Grand potential of free fermions on the kagome lattice with two types of bond at T = 1/2

The infinite kagome lattice has sites A, B and C in each cell (r₁,r₂). With a bare letter meaning cell 0, the bonds of type 1 are the translates of A–B, A–B(−1,0), A–C, A–C(0,−1) and B–C; those of type 2 are the translates of B–C(1,−1). Spinless fermions hop with the one-particle matrix h, whose elements are −3 on type 1 and −1 on type 2, with site energies 1 on A and −1 on B, C measured from the chemical potential. With Boltzmann's constant 1, bound W = −1/6 − T ln 2 − Ω, where Ω is the grand potential per site.

Bounds are rounded outwards (lower ones down, upper ones up), and the gaps between them come from the printed numbers.

Over h's eigenvalues ε, Ω = ⟨ε⟩/2 − T⟨ln 2cosh(ε/2T)⟩. So W is the mean of g(x) = (1/2) ln cosh(√x) over the spectrum of x = h². As a sum of T ln(1 + x/ν²) over Matsubara frequencies ν, g has derivatives of alternating sign. The absolute entries of h map the site weights (7, 6, 6) to (79, 72, 72), at most 12 times as much, so x ≤ 144.

Summing the squares in a row of hᵏ gives the diagonal of h²ᵏ.
At A, h²: 4×3² + 1² = 37; h⁴: 37² + 8×9² + 4×3² = 2053; h⁶: 2×177² + 2×171² + 2×45² + 2×39² + 2×36² + 35² + 12×27² + 4×9² = 141121; h⁸: 2053² + 2×933² + 4×783² + 2×756² + 2×663² + 2×432² + 2×270² + 2×234² + 4×216² + 2×189² + 4×162² + 2×135² + 6×81² + 8×27² + 2×9² = 11503765.
At B and C, h²: 3×3² + 2×1² = 29; h⁴: 29² + 15² + 11² + 6×9² + 4×3² = 1709; h⁶: 177² + 171² + 159² + 121² + 67² + 7×45² + 39² + 2×36² + 6×27² + 5×9² + 3² = 128057.

For k = 0, 1, …, the moments mₖ = ⟨xᵏ⟩ begin 1, 95/3, 5471/3, 397235/3, 33663551/3, 3147522515/3, 312508157987/3. The means of (144 − x)xᵏ begin 337/3, 8209/3, 390589/3, 23538289/3, 1700028829/3, 140735084173/3.

A Gauss, Radau or Lobatto rule replaces the spectrum by a few weighted nodes with the same moments up to order K, fixing none, one or both ends of x's range as nodes. The others are the roots of a polynomial that is orthogonal under the weight which vanishes at those ends. The rule integrates a Hermite interpolant of g, whose remainder has one sign, so rules with a node at 0 give lower bounds and the others upper bounds.
K = 1: Lobatto gives (337/432) g(0) + (95/432) g(144), so W ≥ 1.243.
   Gauss gives g(95/3), so W ≤ 2.468.
K = 2: Radau gives 0.4501 g(0) + 0.5499 g(5471/95), so W ≥ 1.895.
   Radau gives 0.9389 g(8209/337) + 0.06108 g(144) ≈ 1.992 + 0.345, so W ≤ 2.337.
K = 3: Lobatto gives 0.3807 g(0) + 0.59645 g(47.581) + 0.02283 g(144) ≈ 0 + 1.850 + 0.129, so W ≥ 1.979.
   Gauss, from the roots of 1847x² − 167990x + 1951371, gives 0.7171 g(13.67) + 0.282904 g(77.2821) ≈ 1.0774 + 1.1455, so W ≤ 2.223.
K = 4: Radau, from the roots of 216819x² − 28465685x + 732712286, gives 0.3094 g(0) + 0.5694 g(35.15) + 0.12119 g(96.136) ≈ 0 + 1.4906 + 0.5521, so W ≥ 2.042.
   Radau, from the roots of x² − 73.568x + 633.03, gives 0.6130 g(9.951) + 0.3752 g(63.62) + 0.01179 g(144) ≈ 0.755 + 1.366 + 0.067, so W ≤ 2.188.

Gaps are relative to the last row's midpoint, W ≈ 2.10, and some odd K are skipped.
K | W ≥ | W ≤ | gap/W
5 | 2.055 | 2.140 | 4.0%
6 | 2.073 | 2.130 | 2.7%
7 | 2.079 | 2.117 | 1.8%
8 | 2.088 | 2.114 | 1.2%
10 | 2.094 | 2.107 | 0.62%
12 | 2.0977 | 2.1034 | 0.27%
14 | 2.0989 | 2.1018 | 0.14%
16 | 2.0995 | 2.1010 | 0.071%
18 | 2.09996 | 2.10066 | 0.033%
20 | 2.10014 | 2.10051 | 0.018%
These rules and 20 exact moments took 0.2 s. The high-temperature series begins with about 7.917 − 75.99 + 1471 − 37849 ≈ −36446, with growing terms. Over a range of T, K = 8 gives:
T | W ≥ | W ≤
2 | 1.386158 | 1.386210
1 | 1.8243 | 1.8277
1/2 | 2.088 | 2.114
1/4 | 2.224 | 2.280
1/8 | 2.293 | 2.366

Now reverse the hopping's sign on the A–B(−1,0) bonds.
At A, h²: 4×3² + 1² = 37; h⁴: 37² + 8×9² + 4×3² = 2053; h⁶: 2×177² + 2×165² + 10×27² + 2×18² + 2×15² + 8×9² + 1² = 126145.
At B and C, h²: 3×3² + 2×1² = 29; h⁴: 29² + 15² + 6×9² + 7² + 4×3² = 1637; h⁶: 177² + 165² + 159² + 85² + 49² + 11×27² + 2×18² + 15² + 7×9² + 3² = 102929.
The moments become 1, 95/3, 5327/3, 332003/3, 22314911/3, 1592839475/3, …, first differing at m₂. With the same K for both models, it takes K = 6 to prove that this raises Ω, by W ≤ 2.048 against the old bound, W ≥ 2.073.